Lowest level of a quantum-well structure with 250 meV barriers

In this cross-section the outer rectangles reach to infinity. The inner columns are 4, 8 and 8 nm wide, and the inner rows, from the top, 5, 6 and 6 nm high.

  1    2   [3]   4    5
  6   [7]  [8]  [9]  10
 11  [12] [13] [14] [15]
 16  [17] [18]  19   20
 21  [22]  23   24   25

Brackets mark the well material, with V = 0 and effective mass m = 0.045. Elsewhere V = 250 meV and m = 0.08. Bound the lowest level E of −∇·c∇ + V in the plane, where c = (38.1/m) meV·nm², and its binding energy below the continuum of the quantum wells. Then bound the probabilities of some well-occupied rectangles.

Bounds, including those on the binding energy and probabilities, are rounded outwards (lower ones down, upper ones up). Gaps, binding energies and the probabilities' ranges come from the printed bounds.

In meV and nm, c = 846.7 in the well and 476.3 outside. Motion along any one column or row costs at least that line's one-dimensional lowest level ε.

line | well widths | ε ≥
column 1, 6, 11, 16, 21 | no well | 250
column 2, 7, 12, 17, 22 | unbounded | 0
column 3, 8, 13, 18, 23 | unbounded | 0
column 4, 9, 14, 19, 24 | 11 nm | 33.2
column 5, 10, 15, 20, 25 | 6 nm | 71.3
row 1, 2, 3, 4, 5 | 8 nm | 50.6
row 6, 7, 8, 9, 10 | 20 nm | 13.4
row 11, 12, 13, 14, 15 | unbounded | 0
row 16, 17, 18, 19, 20 | 12 nm | 29.3
row 21, 22, 23, 24, 25 | 4 nm | 107.4

The outermost lines put the continuum's edge between 50.6960 and 50.6961. With ε as the potential along the other axis, and the smaller c throughout, the adiabatic bound is E ≥ 15.3 by columns and 17.9 by rows. Hard walls around a 12×17 nm rectangle give E ≤ 846.7×433π²/41616 ≤ 87.0, too high to show binding.

Hersch's method gives each shared border its own number p, and adds p∫ψ² over that border to the energy on one side and −p∫ψ² on the other, which changes nothing in total. Each rectangle then separates into intervals with these Robin coefficients at their ends (c∂ψ/∂n + pψ = 0), and E is at least the lowest rectangle's level. The table gives each interval's two coefficients and its ground state, with rounded constants and coordinates measured within the rectangle, and adds up the exact levels, each rounded down.

rectangle | x ends: ground state | y ends: ground state | level ≥
1 | (open, −206): exp(0.433x) | (−248, open): exp(−0.521y) | 250 − 89.2 − 129.2 = 31.6
2 | (206, −272): cosh(0.573x + 0.98) | (−172, open): exp(−0.361y) | 250 − 156.3 − 62.2 = 31.5
3 | (272, 222): cos(0.227x − 0.96) | (−104, open): exp(−0.123y) | 43.5 − 12.8 = 30.7
4 | (−222, 108): cosh(0.466(8−x) + 0.53) | (−234, open): exp(−0.491y) | 250 − 103.6 − 115.0 = 31.4
5 | (−108, open): exp(−0.227x) | (−304, open): exp(−0.638y) | 250 − 24.5 − 194.1 = 31.4
6 | (open, −340): exp(0.714x) | (−6, 248): sin(0.222(5−y) + 0.40) | 250 − 242.8 + 23.5 = 30.7
7 | (340, −108): sin(0.112x + 0.27) | (−20, 172): cos(0.154y + 0.15) | 10.6 + 20.0 = 30.6
8 | (108, 56): cos(0.144x − 0.72) | (−16, 104): cos(0.125y + 0.15) | 17.6 + 13.2 = 30.8
9 | (−56, 270): sin(0.0788(8−x) + 0.24) | (−20, 234): sin(0.175(5−y) + 0.56) | 5.2 + 25.8 = 31.0
10 | (−270, open): exp(−0.567x) | (−178, 304): sinh(0.369(5−y) + 0.66) | 250 − 153.1 − 64.8 = 32.1
11 | (open, −326): exp(0.685x) | (30, 6): cos(0.108y − 0.53) | 250 − 223.2 + 5.5 = 32.3
12 | (326, −86): sin(0.151x + 0.37) | (56, 20): cos(0.118y − 0.51) | 19.3 + 11.7 = 31.0
13 | (86, 62): cos(0.139x − 0.63) | (82, 16): cos(0.130y − 0.64) | 16.4 + 14.4 = 30.8
14 | (−62, 160): sin(0.0219(8−x) + 0.12) | (260, 20): sin(0.190y + 0.55) | 0.4 + 30.5 = 30.9
15 | (−160, open): exp(−0.189x) | (322, 178): cos(0.269y − 0.95) | −30.3 + 61.4 = 31.1
16 | (open, −324): exp(0.680x) | (86, −30): sin(0.0815y + 0.42) | 250 − 220.5 + 3.1 = 32.6
17 | (324, −76): sin(0.166x + 0.41) | (192, −56): sin(0.0941y + 0.39) | 23.4 + 7.5 = 30.9
18 | (76, 190): cos(0.174x − 0.48) | (314, −82): sin(0.0792y + 0.21) | 25.5 + 5.3 = 30.8
19 | (−190, 12): cosh(0.400(8−x) + 0.063) | (190, −260): cosh(0.546y + 0.93) | 250 − 76.3 − 142.1 = 31.6
20 | (−12, open): exp(−0.0252x) | (322, −322): exp(0.676y) | 250 − 0.4 − 217.8 = 31.8
21 | (open, −310): exp(0.651x) | (open, −86): exp(0.181y) | 250 − 201.8 − 15.6 = 32.6
22 | (310, 78): cos(0.297x − 0.89) | (open, −192): exp(0.227y) | 74.8 − 43.6 = 31.2
23 | (−78, 260): sinh(0.147(8−x) + 0.28) | (open, −314): exp(0.659y) | 250 − 10.3 − 207.1 = 32.6
24 | (−260, 14): cosh(0.546(8−x) + 0.054) | (open, −190): exp(0.399y) | 250 − 142.1 − 75.9 = 32.0
25 | (−14, open): exp(−0.0294x) | (open, −322): exp(0.676y) | 250 − 0.5 − 217.8 = 31.7

Hence E ≥ 30.6, set by rectangle 7. Subdividing tightens this. Each row below uses the optimal p on its grid for the lower bound, and Rayleigh–Ritz with piecewise biquadratic functions for the upper one. Those end in exponential tails.

parts per inner side | per open side | numbers p | lower | upper | gap/binding | time
1 | 1 | 40 | 30.93 | 34.23 | 18% | 10 ms
2 | 2 | 180 | 31.81 | 32.40 | 3.2% | 30 ms
4 | 4 | 760 | 32.08 | 32.23 | 0.81% | 90 ms
8 | 8 | 3120 | 32.174 | 32.210 | 0.19% | 0.4 s
16 | 17 | 13284 | 32.1993 | 32.2083 | 0.049% | 2.8 s

It binds by 18.4877 to 18.4968 meV (the table divides by the first), where the adiabatic bound allows 32.8 and the certificate 20.1.

Add a potential ±v where the ground state has probability P. As a trial state it gives E(±v) ≤ E ± vP, so with E ≤ 32.2083, Hersch's lower bounds on E(+v) and E(−v) confine P.

place | v | E(+v) ≥ | E(−v) ≥ | proved range of P | best trial state
13 | 2 | 32.7127 | 31.6253 | 25.2% to 29.2% | 27.2%
8 | 5 | 33.1288 | 31.1641 | 18.4% to 20.9% | 19.7%
14 | 5 | 32.7086 | 31.5870 | 10.0% to 12.5% | 11.2%
18 | 5 | 32.6058 | 31.6984 | 7.9% to 10.2% | 9.0%
the barrier | 5 | 32.3398 | 32.0057 | 2.6% to 4.1% | 3.4%